Handy–Bessis bounds for the potential −1/r − 0.5r² inside a hard wall at r = 3 (four dimensions, ℓ = 0)

A particle in four dimensions has H = ½p² + V(r) inside a hard wall at r = 3, with V = −1/r − 0.5r² and ħ = m = 1. Its angular momentum is ℓ = 0. Bound the lowest level of this sector, E₀.

Bounds, including derived ones, are rounded outwards (lower ones down, upper ones up). Widths and widening factors come from the printed numbers.

The reduced radial function u obeys −0.5u″ + Uu = Eu, with U = 0.375r⁻² − r⁻¹ − 0.5r², and vanishes at the origin like r^(3/2). The lowest state has no node, so μₜ = ∫rᵗ Gu dr, with G = r^(3/2), are the moments of a positive measure. For a test function Gh, (H − E)Gh = GR with
  R = −0.5h″ − 1.5r⁻¹h′ + (−0.5r² − r⁻¹ − E)h.
At E = E₀, ∫GRu dr = −σh(3), where σ = 0.5r^(3/2) |u′| at r = 3. Taking h = rᵗ gives
  −0.5μₜ₊₂ − Eμₜ − μₜ₋₁ − 0.5t(t + 2)μₜ₋₂ + σ·3ᵗ = 0
With μ₀ = 1, in terms of E, μ₁, μ₋₁ and μ₂,
  σ = E + μ₋₁ + 0.5μ₂
  μ₃ = −2 + 6E − 2Eμ₁ + 3μ₋₁ + 3μ₂
  μ₄ = −8 + 18E − 2μ₁ + 18μ₋₁ + 9μ₂ − 2Eμ₂
  μ₅ = 58E − 12E² − 15μ₁ + 4E²μ₁ + 54μ₋₁ − 6Eμ₋₁ + 25μ₂ − 6Eμ₂

Their Hankel matrix must be positive, also when weighted by 3r⁻¹ − 1. For instance,
  μ₁μ₃ − μ₂² = −2μ₁ + 6Eμ₁ − 2Eμ₁² + 3μ₁μ₂ + 3μ₁μ₋₁ − μ₂² ≥ 0
  μ₂μ₄ − μ₃² = −4 + 24E − 36E² − 8Eμ₁ + 24E²μ₁ + 4μ₂ − 18Eμ₂ + 12μ₋₁ − 36Eμ₋₁ − 4E²μ₁² − 2μ₁μ₂ + 12Eμ₁μ₂ + 12Eμ₁μ₋₁ − 2Eμ₂² − 9μ₋₁² ≥ 0
Where that fails, some h has R > 0 and is not negative at a wall, which the integral above forbids at E₀. At E = −1.75,
  h = r⁴ − 10r³ + 30r² − 36.5r + 28.54
  h′ = 4r³ − 30r² + 60r − 36.5
  h″ = 12r² − 60r + 60
  R = −0.5r⁶ + 5r⁵ − 13.25r⁴ − 0.25r³ + 36.23r² − 18.875r − 33.555 + 26.21r⁻¹
R is positive for 0 < r < 3, with minimum 0.048 at r ≈ 2.28. As h > 0 too, the local energy E + R/h exceeds E, and E₀ > −1.75 (Barta).
At E = −1.6,
  h = r⁶ − 4r⁵ − 3r⁴ + 2r³ + 74r² − 148.6r + 211.83
  h′ = 6r⁵ − 20r⁴ − 12r³ + 6r² + 148r − 148.6
  h″ = 30r⁴ − 80r³ − 36r² + 12r + 148
  R = −0.5r⁸ + 2r⁷ + 3.1r⁶ − 8.4r⁵ − 61.8r⁴ + 150.5r³ + 46.485r² − 326.76r + 191.528 + 11.07r⁻¹
R is positive for 0 < r < 3, with minimum 0.059 at r ≈ 2.33. Also h > 0, so E₀ > −1.6.
At E = −1.1,
  h = −r⁴ + 6r³ − 6r² − 10r + 3.2
  h′ = −4r³ + 18r² − 12r − 10
  h″ = −12r² + 36r − 12
  R = 0.5r⁶ − 3r⁵ + 1.9r⁴ + 12.6r³ − 2.2r² − 50r + 37.52 + 11.8r⁻¹
R is positive for 0 < r < 3, with minimum 0.25 at r ≈ 1.62. Here h(3) = 0.2, and h changes sign at r ≈ 0.285 and 2.98. Kept only where h < 0, so that hR < 0, the test function is a trial state of energy below E, so E₀ < −1.1.
At E = −1.55,
  h = −r⁶ + 40r⁴ − 135.3r³ + 173r² − 95r − 129.89
  h′ = −6r⁵ + 160r³ − 405.9r² + 346r − 95
  h″ = −30r⁴ + 480r² − 811.8r + 346
  R = 0.5r⁸ − 21.55r⁶ + 68.65r⁵ − 0.5r⁴ − 202.215r³ − 11.605r² + 694.5r − 798.3295 + 272.39r⁻¹
R is positive for 0 < r < 3, with minimum 0.016 at r ≈ 2.67. Here h(3) = 0.01, and h changes sign just inside the wall, so E₀ < −1.55.
The table has the best bounds found as more moments are used, each with an exactly checked h. Diagonalization guides the search for E. The interval's width is relative to the first excitation energy in this sector, E₁ − E₀ ≈ 2.00.

moments up to | matrix size | E₀ | width | seconds
r² | 2 | none | — | 0.01
r⁴ | 3 | [−5.4, −0.3] | 2.6 | 0.02
r⁶ | 4 | [−1.70, −1.24] | 0.23 | 0.02
r⁸ | 5 | [−1.594, −1.553] | 0.021 | 0.03
r¹⁰ | 6 | [−1.5699, −1.5658] | 0.0021 | 0.03
r¹² | 7 | [−1.56747, −1.56704] | 2.2×10⁻⁴ | 0.04
r¹⁴ | 8 | [−1.5673120, −1.567302] | 5.0×10⁻⁶ | 0.05
r¹⁶ | 9 | [−1.5673094, −1.5673078] | 8.0×10⁻⁷ | 0.06
r²⁰ | 11 | [−1.56730844, −1.56730842] | 1.0×10⁻⁸ | 0.09

With moments up to r⁸: leaving out the matrix weighted by 3r⁻¹ − 1 widens the interval to [−1.67, −1.553], by a factor of 2.9.

Let E* be the lowest level for ℓ = 1. With test functions r^(5/2) h, and now μₜ = ∫rᵗ r^(5/2) u dr and σ = 0.5r^(5/2) |u′| at r = 3,
  R = −0.5h″ − 2.5r⁻¹h′ + (−0.5r² − r⁻¹ − E)h
  −0.5μₜ₊₂ − Eμₜ − μₜ₋₁ − 0.5t(t + 4)μₜ₋₂ + σ·3ᵗ = 0
  σ = E + μ₋₁ + 0.5μ₂
  μ₃ = −2 + 6E − 2Eμ₁ + μ₋₁ + 3μ₂
  μ₄ = −12 + 18E − 2μ₁ + 18μ₋₁ + 9μ₂ − 2Eμ₂
At E = −1.17,
  h = r⁴ − 8r³ + 21.6r² − 26.4r + 19.805
  h′ = 4r³ − 24r² + 43.2r − 26.4
  h″ = 12r² − 48r + 43.2
  R = −0.5r⁶ + 4r⁵ − 9.63r⁴ + 2.84r³ + 7.3695r² + 31.512r − 80.02815 + 46.195r⁻¹
R is positive for 0 < r < 3, with minimum 0.0089 at r ≈ 2.38. Also h > 0, so E* > −1.17.
At E = −0.95,
  h = −r⁴ + 6r³ − 6r² − 11.2r + 6.62
  h′ = −4r³ + 18r² − 12r − 11.2
  h″ = −12r² + 36r − 12
  R = 0.5r⁶ − 3r⁵ + 2.05r⁴ + 12.3r³ + 0.99r² − 67.64r + 53.489 + 21.38r⁻¹
R is positive for 0 < r < 3, with minimum 0.058 at r ≈ 1.99. Here h(3) = 0.02, and h changes sign at r ≈ 0.516 and just inside the wall, so E* < −0.95.
Moments up to r²⁰ put E* in [−1.11749358, −1.11749357], and E* − E₀ in [0.44981484, 0.44981487].